Quantum bond vibrations in a C₁₅H₉⁻ skeleton with one four-membered ring, one five-membered ring, one six-membered ring and one eight-membered ring

In a Su–Schrieffer–Heeger model without Coulomb terms, 16 π electrons in all, each of spin ½, move on 15 carbon atoms, bonded along 1–2–3–4–5–6–7–8–1, 3–13–12–11–10–4, 5–9–10, 9–15–14–11. The one-electron matrix h has −t on each of the 18 bonds, and each t is the coordinate of its own untruncated oscillator, with the potential (t − 1)²/κ and the quantum ω. In units of an unstrained bond's hopping, κ = 0.4 and ω = 0.05. Enclose the ground energy E, counted from the free oscillators' zero-point energy.

Bounds are rounded outwards (lower ones down, upper ones up), and both terms of a bond's energy are rounded so as to lower it. The tables' gaps come from the printed numbers.

At t = 1, det(x + h) = (x + 1)(x¹⁴ − x¹³ − 17x¹² + 17x¹¹ + 107x¹⁰ − 109x⁹ − 311x⁸ + 329x⁷ + 408x⁶ − 466x⁵ − 172x⁴ + 252x³ − 27x² − 15x + 2). The occupied Hückel levels are −2.620, −1.898, −1.772, −1.493, −1.141, −0.768, −0.339, −0.138, which before rounding give −20.339. A Lewis structure that doubles 1–8, 3–13, 4–10, 5–9, 6–7, 11–12, 14–15, at t = 1.4, gives E ≤ −7·2.4 = −16.8.

At any geometry the electrons' energy is at least −tr|X| + μ, with X = h − μ, and tr|X| ≤ tr(A + XA⁻¹X)/2 for every matrix A > 0. That is quadratic in the t's, so H lies above a set of softened harmonic oscillators. For μ = 0 and a diagonal A, each atom adds −A/2. A bond gains −ct², with c the mean of 1/A on its two atoms, and its ground energy is −c/(1 − κc) + (ω/2)(√(1 − κc) − 1).
A = 2, as in McClelland's bound, gives E ≥ −15·1 − 18(0.625 + 0.0027) = −26.2986. Better, take A = 1.8 on the nine atoms with two bonds and 2.1 on the six atoms with three bonds:
six bonds of type 2–2: c = 5/9, 1 − κc = 7/9, energy −0.7143 − 0.003
six bonds of type 2–3: c = 65/126, 1 − κc = 50/63, energy −0.65 − 0.0028
six bonds of type 3–3: c = 10/21, 1 − κc = 17/21, energy −0.5883 − 0.0026
So E ≥ −(9·1.8 + 6·2.1)/2 − 6·0.7173 − 6·0.6528 − 6·0.5909 = −26.166.

From above, relaxing the bonds to t = 1 + κp, with p the bond order, moves the levels to −3.16, −2.34, −2.19, −1.83, −1.44, −0.96, −0.41, −0.28, at an elastic cost of 2.471. From the unrounded levels, that determinant gives E ≤ −22.790, and mixing in states with one phonon and one electron–hole pair gives E ≤ −22.812 (30 ms). The unrounded levels' HOMO–LUMO gap goes from 0.387 to 0.715. The tables give upper minus lower bound relative to the upper bound's gain over Hückel, here 2.473. The choice A = |X|, with μ at the Fermi level, makes the inequality exact at one geometry. At the relaxed one its diagonal is 1.62, 1.54, 1.93, 1.76, 1.77, 1.58, 1.60, 1.58, 1.79, 1.80, 1.94, 1.61, 1.62, 1.56, 1.64. The first two rows are worked above, and each later bound is a separate certificate with a full matrix A.
A | E ≥ | gap
a number | −26.2986 | 141%
by number of bonds | −26.166 | 136%
|X| with every t ≈ 1.23 | −23.398 | 24%
|X| at the relaxed geometry | −22.890 | 3.2%
optimized (60 ms) | −22.888 | 3.1%

At the relaxed geometry the comparison potential touches the true one and is convex, so for classical nuclei that geometry is the global minimum (to 10⁻⁶ in energy). The optimized A leaves frequencies of 0.62 to 0.91 times ω. Against the determinant it loses 0.098, 1.3% of that in the potential's minimum and 98.7% in zero-point energy, while the phonon admixture gains 0.022. Uncertified:
bonds | Hückel p | relaxed t | mean t in the lower bound
1–2 | 0.78 | 1.33 | 1.32
1–8 | 0.50 | 1.18 | 1.19
2–3 | 0.42 | 1.16 | 1.16
3–4 | 0.62 | 1.26 | 1.25
3–13 | 0.55 | 1.22 | 1.21
4–5 | 0.24 | 1.08 | 1.09
4–10 | 0.60 | 1.24 | 1.23
5–6 | 0.74 | 1.31 | 1.30
5–9 | 0.47 | 1.18 | 1.18
6–7 | 0.51 | 1.19 | 1.19
7–8 | 0.75 | 1.32 | 1.31
9–10 | 0.39 | 1.16 | 1.16
9–15 | 0.62 | 1.25 | 1.25
10–11 | 0.49 | 1.20 | 1.20
11–12 | 0.54 | 1.21 | 1.21
11–14 | 0.57 | 1.23 | 1.22
12–13 | 0.72 | 1.30 | 1.30
14–15 | 0.67 | 1.27 | 1.27

one change | range of relaxed t | E ≥, relaxed A | E ≥, optimized A | E ≤ | gap
ω = 0.03 | as above | −22.850 | −22.849 | −22.803 | 1.9%
ω = 0.3 | as above | −23.381 | −23.338 | −22.904 | 17%
ω = 0.5 | as above | −23.775 | −23.669 | −22.963 | 27%
ω = 1 | as above | −24.759 | −24.422 | −23.078 | 49%
κ = 0.1 | 1.02 to 1.08 | −20.978 | −20.978 | −20.954 | 3.9%
κ = 0.2 | 1.04 to 1.16 | −21.615 | −21.615 | −21.572 | 3.5%
κ = 0.3 | 1.06 to 1.24 | −22.252 | −22.251 | −22.191 | 3.2%
κ = 1.2 | 1.20 to 2.06 | −28.026 | −28.020 | −27.852 | 2.2%
κ = 1.5 | 1.25 to 2.36 | unstable | −29.975 | −29.778 | 2.1%